Lattice gas on the rhombohedral lattice of chains, with V₁, V₂, V₃ and V₅

The infinite rhombohedral lattice of chains consists of the integer points (x, y, z) with x − y ≡ z mod 3, with metric R² = 10x² + 10xy + 10y² + z². Each site has an occupation n = 0 or 1, and H = Σ V nᵢnⱼ, counting each pair once, with couplings labelled by symmetry class.

class | R² | example | pairs per site
1 | 9 | (0,0,0) to (0,0,3) | 1
2 | 11 | (0,0,0) to (1,0,1) | 3
3 | 14 | (0,0,0) to (0,1,2) | 3
5 | 30 | (0,0,0) to (1,1,0) | 3

Bound the least energy per site E₀ at each density θ from 0 to 1/2, for (V₁, V₂, V₃, V₅) = (5, 2, −1, 1), (20, 14, 5, 4) and (10, 2, 5, 1).

With spatial averages θ = ⟨n⟩ and P = ⟨nᵢnⱼ⟩, the energy per site is E = V₁P₁ + 3V₂P₂ + 3V₃P₃ + 3V₅P₅. An inequality that holds in every state of a small cluster can be averaged over all the cluster's symmetry images. That makes it a linear constraint on these moments in any configuration, periodic or not. Below, a, b, c, … are the values on a cluster's sites, in order, and brackets give the classes of their pairs. Coexisting domains of two structures attain the chord between their points (θ, E). Kanamori's method proves a chord to be E₀ by writing E minus the chord as a sum of nonnegative terms.

For (5, 2, −1, 1), E = 5P₁ + 6P₂ − 3P₃ + 3P₅. A search of periodic cells suggests these structures, with moments (θ, P₁, P₂, P₃, P₅):
I: the empty lattice; (0, 0, 0, 0, 0); E = 0
II: particles only where 4x + 2y − z ≡ 0 mod 9 (3-site cell, space group C2/m); (1/3, 0, 0, 2/9, 1/9); E = −1/3
III: particles only where z ≡ 0 mod 2 (2-site cell, space group R-3m); (1/2, 0, 0, 1/2, 1/2); E = 0

On the tetrahedron a (0,0,0), b (1,1,0), c (−1,2,0), d (0,1,2) [ad, bd, cd in class 3; ab, ac, bc in 5], the integer N = a+b+c−d has ⟨N⟩ = 2θ and ⟨N²⟩ = 4θ − 6P₃ + 6P₅, so N(N−1) ≥ 0 gives L₁ = θ − 3P₃ + 3P₅ ≥ 0.
Chord I–II is exact, as E + θ = L₁ + 5P₁ + 6P₂ ≥ 0.
On the triangle a (0,0,0), b (1,1,0), c (0,1,2) [ac, bc in 3; ab in 5], (a+b−c)(a+b−c−1) ≥ 0 gives L₂ = θ − 2P₃ + P₅ ≥ 0.
On the rhombus a (0,1,−1), b (0,0,0), c (1,1,0), d (1,0,1) [ab, ac, bd, cd in 2; ad in 3; bc in 5], N = a+b+c+d has ⟨N⟩ = 4θ and ⟨N²⟩ = 4θ + 8P₂ + 2P₃ + 2P₅, so (N−1)(N−2) ≥ 0 gives L₃ = 1 − 4θ + 4P₂ + P₃ + P₅ ≥ 0.
Chord II–III is exact, as E − (2θ − 1) = 2L₂ + L₃ + 5P₁ + 2P₂ ≥ 0.

So at chemical potential μ the ground state has θ = 1/3 for −1 < μ < 2. A linear program at fixed θ also bounds E₀, starting from the range that the one-site moment leaves each term alone (Fréchet's inequalities). The table gives its bound at the θ of II and III as larger clusters are admitted, and the worst gap there, relative to the 11/4 by which III beats a random arrangement with the same θ, which has E = 11/4.

θ | 1/3 | 1/2 | gap
each term alone (Fréchet) | −1 | −3/2 | 55%
plus L on ≤ 3 sites | −1/2 | −3/4 | 27%
plus L on ≤ 4 sites | −1/3 | 0 | 0

For (20, 14, 5, 4), E = 20P₁ + 42P₂ + 15P₃ + 12P₅. The candidates are:
I: θ = 0, E = 0
IV: particles only where 2x − 5y + 4z ≡ 0 mod 18 (6-site cell, space group P-1); (1/6, 0, 0, 0, 0); E = 0
V: particles only where y + 2z ≡ 0 mod 4 (4-site cell, space group C2/m); (1/4, 0, 0, 1/12, 0); E = 5/4
VI: particles only where x + 2y + z ≡ 0, 1 mod 5 (5-site cell, space group C2/m); (2/5, 0, 1/15, 1/5, 2/15); E = 37/5
III: θ = 1/2, E = 27/2

Chord I–IV is exact, as E = 20P₁ + 42P₂ + 15P₃ + 12P₅ ≥ 0.
On a (0,1,−1), b (0,0,0), c (1,1,0), d (−1,2,0), e (1,0,1), f (−1,1,1), g (0,2,1), k (0,1,2), l (0,0,3), m (1,1,3), o (−1,2,3), add these lines, whose means follow the arrows:
  −3(a + b + c + d + e + f + g + l + m + o) − 6k → −36θ
  3(ak + bl + cm + do) → 12P₁
  3(ab + ac + ad + be + bf + ce + cg + df + dg + ek + fk + gk + kl + km + ko) → 45P₂
  3(ae + af + ag + bk + ck + dk + el + em + fl + fo + gm + go) → 36P₃
  3(bc + bd + cd + lm + lo + mo) + ef + eg + fg → 21P₅
Over 2¹¹ states the least sum is −6, so L₄ = 2 − 12θ + 4P₁ + 15P₂ + 12P₃ + 7P₅ ≥ 0.
Chord IV–V is exact, as E − (15θ − 5/2) = (5/4)L₄ + 15P₁ + (93/4)P₂ + (13/4)P₅ ≥ 0.
On the tetrahedron a (2,−1,0), b (0,0,0), c (1,1,0), d (1,0,1) [ad, bd, cd in 2; ab, ac, bc in 5], N = a+b+c+d has ⟨N⟩ = 4θ and ⟨N²⟩ = 4θ + 6P₂ + 6P₅, so (N−1)(N−2) ≥ 0 gives L₅ = 1 − 4θ + 3P₂ + 3P₅ ≥ 0.
On a (0,1,−1), b (0,0,0), c (1,1,0), d (−1,2,0), e (1,0,1), f (−1,1,1), g (0,2,1), k (0,1,2), add:
  −3(b + c + d + e + f + g) − 5(a + k) → −28θ
  4ak → 4P₁
  3(ab + ac + ad + ek + fk + gk) + 2(be + bf + ce + cg + df + dg) → 30P₂
  2(ae + af + ag + bk + ck + dk) → 12P₃
  bc + bd + cd + ef + eg + fg → 6P₅
Over 2⁸ states the least sum is −6, so L₆ = 3 − 14θ + 2P₁ + 15P₂ + 6P₃ + 3P₅ ≥ 0.
Chord V–VI is exact, as E − (41θ − 9) = (3/2)L₅ + (5/2)L₆ + 15P₁ ≥ 0.
On the tetrahedron a (0,0,0), b (1,0,1), c (0,1,2), d (0,0,3) [ad in 1; ab, bc, cd in 2; ac, bd in 3], N = a+b+c+d has ⟨N⟩ = 4θ and ⟨N²⟩ = 4θ + 2P₁ + 6P₂ + 4P₃, so (N−1)(N−2) ≥ 0 gives L₇ = 1 − 4θ + P₁ + 3P₂ + 2P₃ ≥ 0.
On the parallelogram a (0,1,−1), b (0,0,0), c (0,1,2), d (0,0,3) [ac, bd in 1; ab, cd in 2; bc in 3; ad in a further class 4, with R² = 26], N = a+b+c+d has ⟨N⟩ = 4θ and ⟨N²⟩ = 4θ + 4P₁ + 4P₂ + 2P₃ + 2P₄, so (N−1)(N−2) ≥ 0 gives 1 − 4θ + 2P₁ + 2P₂ + P₃ + P₄ ≥ 0. On a (2,−1,0), b (0,0,0), c (1,1,0), d (1,0,1), e (1,0,4) [de in 1; ad, bd, cd in 2; ae, be, ce in 4; ab, ac, bc in 5], N = a+b+c+d−e has ⟨N⟩ = 3θ and ⟨N²⟩ = 5θ − 2P₁ + 6P₂ + 6P₅ − 6P₄, so (N−1)(N−2) ≥ 0 gives 1 − 2θ − P₁ + 3P₂ + 3P₅ − 3P₄ ≥ 0. Adding these two with weights 3 and 1 cancels P₄ and leaves L₈ = 4 − 14θ + 5P₁ + 9P₂ + 3P₃ + 3P₅ ≥ 0.
Chord VI–III is exact, as E − (61θ − 17) = (3/2)L₃ + (3/2)L₇ + (7/2)L₈ + P₁ ≥ 0.
So θ = 1/6 for 0 < μ < 15, θ = 1/4 for 15 < μ < 41 and θ = 2/5 for 41 < μ < 61. At θ = 1/2 the linear program's bound, with Fréchet's inequalities always kept, drops from 27/2 to 347/26 without L₃, 13 without L₇ and 37/3 without L₈. No other single L matters there.

For (10, 2, 5, 1), E = 10P₁ + 6P₂ + 15P₃ + 3P₅. The candidates are:
I: θ = 0, E = 0
IV: θ = 1/6, E = 0
VII: particles only where 2x + y − 2z ≡ 0 mod 9 (3-site cell, space group C2/m); (1/3, 0, 1/9, 0, 1/9); E = 1
VIII: particles only where z ≡ 0, 1 mod 5 (5-site cell, space group R-3m); (2/5, 0, 1/5, 0, 2/5); E = 12/5
IX: particles only where x + z ≡ 0 mod 2 (2-site cell, space group C2/m); (1/2, 0, 1/3, 1/6, 1/6); E = 5

Chord I–IV is exact, as E = 10P₁ + 6P₂ + 15P₃ + 3P₅ ≥ 0.
On a (1,0,−2), b (2,−1,0), c (0,0,0), d (1,1,0), e (1,0,1) [ae in 1; be, ce, de in 2; ab, ac, ad in 3; bc, bd, cd in 5], N = a+b+c+d+e has ⟨N⟩ = 5θ and ⟨N²⟩ = 5θ + 2P₁ + 6P₂ + 6P₃ + 6P₅, so (N−1)(N−2) ≥ 0 gives L₉ = 1 − 5θ + P₁ + 3P₂ + 3P₃ + 3P₅ ≥ 0.
On a (0,1,−1), b (0,0,0), c (1,1,0), d (1,0,1), e (−1,1,1), f (0,2,1), g (0,1,2), k (0,0,3), l (1,1,3), m (−1,2,3), add:
  −3(b + c + e + f + k + l) − 4a − 6(d + g) → −34θ
  6ag + 3(bk + cl) → 12P₁
  6dg + 3(ab + ac + bd + be + cd + cf + eg + fg + gk + gl) → 36P₂
  6ad + 3(ae + af + bg + cg + dk + dl + ek + fl) → 30P₃
  3(de + df) + 2(kl + km + lm) → 12P₅
  ak + al − 2am → 0, in class 4
Over 2¹⁰ states the least sum is −6, so L₁₀ = 3 − 17θ + 6P₁ + 18P₂ + 15P₃ + 6P₅ ≥ 0.
On a (1,0,−2), b (−1,1,−2), c (0,2,−2), d (0,1,−1), e (0,0,0), f (1,1,0), g (−1,2,0), k (1,0,1), l (−1,1,1), m (0,2,1), o (0,1,2), p (0,0,3), r (1,1,3), s (−1,2,3), t (1,0,4), u (−1,1,4), v (0,2,4), w (0,1,5), add:
  −(a + b + c + p + r + s) − 2(e + f + g + k + l + m + t + u + v) − 5o → −29θ
  2(do + kt + lu + mv) + ak + bl + cm + ep + fr + gs + ow → 15P₁
  2(ko + lo + mo) + ad + bd + cd + de + df + dg + ek + el + fk + fm + gl + gm + op + or + os + pt + pu + rt + rv + su + sv + tw + uw + vw → 30P₂
  2(dk + dl + dm + eo + fo + go + ot + ou + ov + pw + rw + sw) + ae + af + be + bg + cf + cg + kp + kr + lp + ls + mr + ms → 36P₃
  2(kl + km + lm + pr + ps + rs) + ef + eg + fg + tu + tv + uv → 18P₅
  ao + bo + co + et + eu + ft + fv + gu + gv − (kw + lw + mw) − 2(dp + dr + ds) → 0, in class 4
  at + bu + cv − 3dw → 0, in a further class 7, with R² = 36
Over 2¹⁸ states the least sum is −5, so L₁₁ = 5 − 29θ + 15P₁ + 30P₂ + 36P₃ + 18P₅ ≥ 0.
Chord IV–VII is not proved: E − (6θ − 17/16) = (1/8)L₉ + (5/32)L₁₀ + (3/32)L₁₁ + (241/32)P₁ + (285/32)P₃ ≥ 0 falls 1/16 short, at moments (1/4, 0, 1/16, 0, 1/48) for which no structure was found.
On a (1,0,−2), b (0,1,−1), c (0,0,0), d (1,1,0), e (1,0,1), f (−1,1,1), g (0,1,2), k (0,0,3), add:
  −(a + b + d + f + g + k) − 2(c + e) → −10θ
  ae + bg + ck → 3P₁
  ce → P₂
  ac + ad + be + bf + cg + dg + ek + fk → 8P₃
  cd + ef → 2P₅
Over 2⁸ states the least sum is −3, so L₁₂ = 3 − 10θ + 3P₁ + P₂ + 8P₃ + 2P₅ ≥ 0.
Chord VII–VIII is exact, as E − (21θ − 6) = (3/2)L₇ + (3/2)L₁₂ + 4P₁ ≥ 0.
On (0,0,0), (1,0,1), (0,0,3) [ac in 1; ab in 2; bc in 3], (a+b+c−1)(a+b+c−2) ≥ 0 gives L₁₃ = 1 − 3θ + P₁ + P₂ + P₃ ≥ 0.
On (0,0,0), (1,1,0), (0,1,5) [ab in 5; ac, bc in a further class 6, with R² = 35], (a+b−c)(a+b−c−1) ≥ 0 gives θ + P₅ − 2P₆ ≥ 0. On the parallelogram a (1,0,−2), b (0,0,0), c (1,0,1), d (0,0,3) [ac, bd in 1; bc in 2; ab, cd in 3; ad in 6], N = a+b+c+d has ⟨N⟩ = 4θ and ⟨N²⟩ = 4θ + 4P₁ + 2P₂ + 4P₃ + 2P₆, so (N−1)(N−2) ≥ 0 gives 1 − 4θ + 2P₁ + P₂ + 2P₃ + P₆ ≥ 0. Adding these two with weights 1 and 2 cancels P₆ and leaves L₁₄ = 2 − 7θ + 4P₁ + 2P₂ + 4P₃ + P₅ ≥ 0.
Chord VIII–IX is exact, as E − (26θ − 8) = L₁₂ + 3L₁₃ + L₁₄ ≥ 0.
So θ = 2/5 for 21 < μ < 26. This leaves out the structures next to an unproved chord. At θ = 1/2 the linear program's bound drops from 5 to 33/8 without L₁₂, 121/26 without L₁₃ and 89/18 without L₁₄. No other single L matters there.

The searches whose results were kept took 2 s.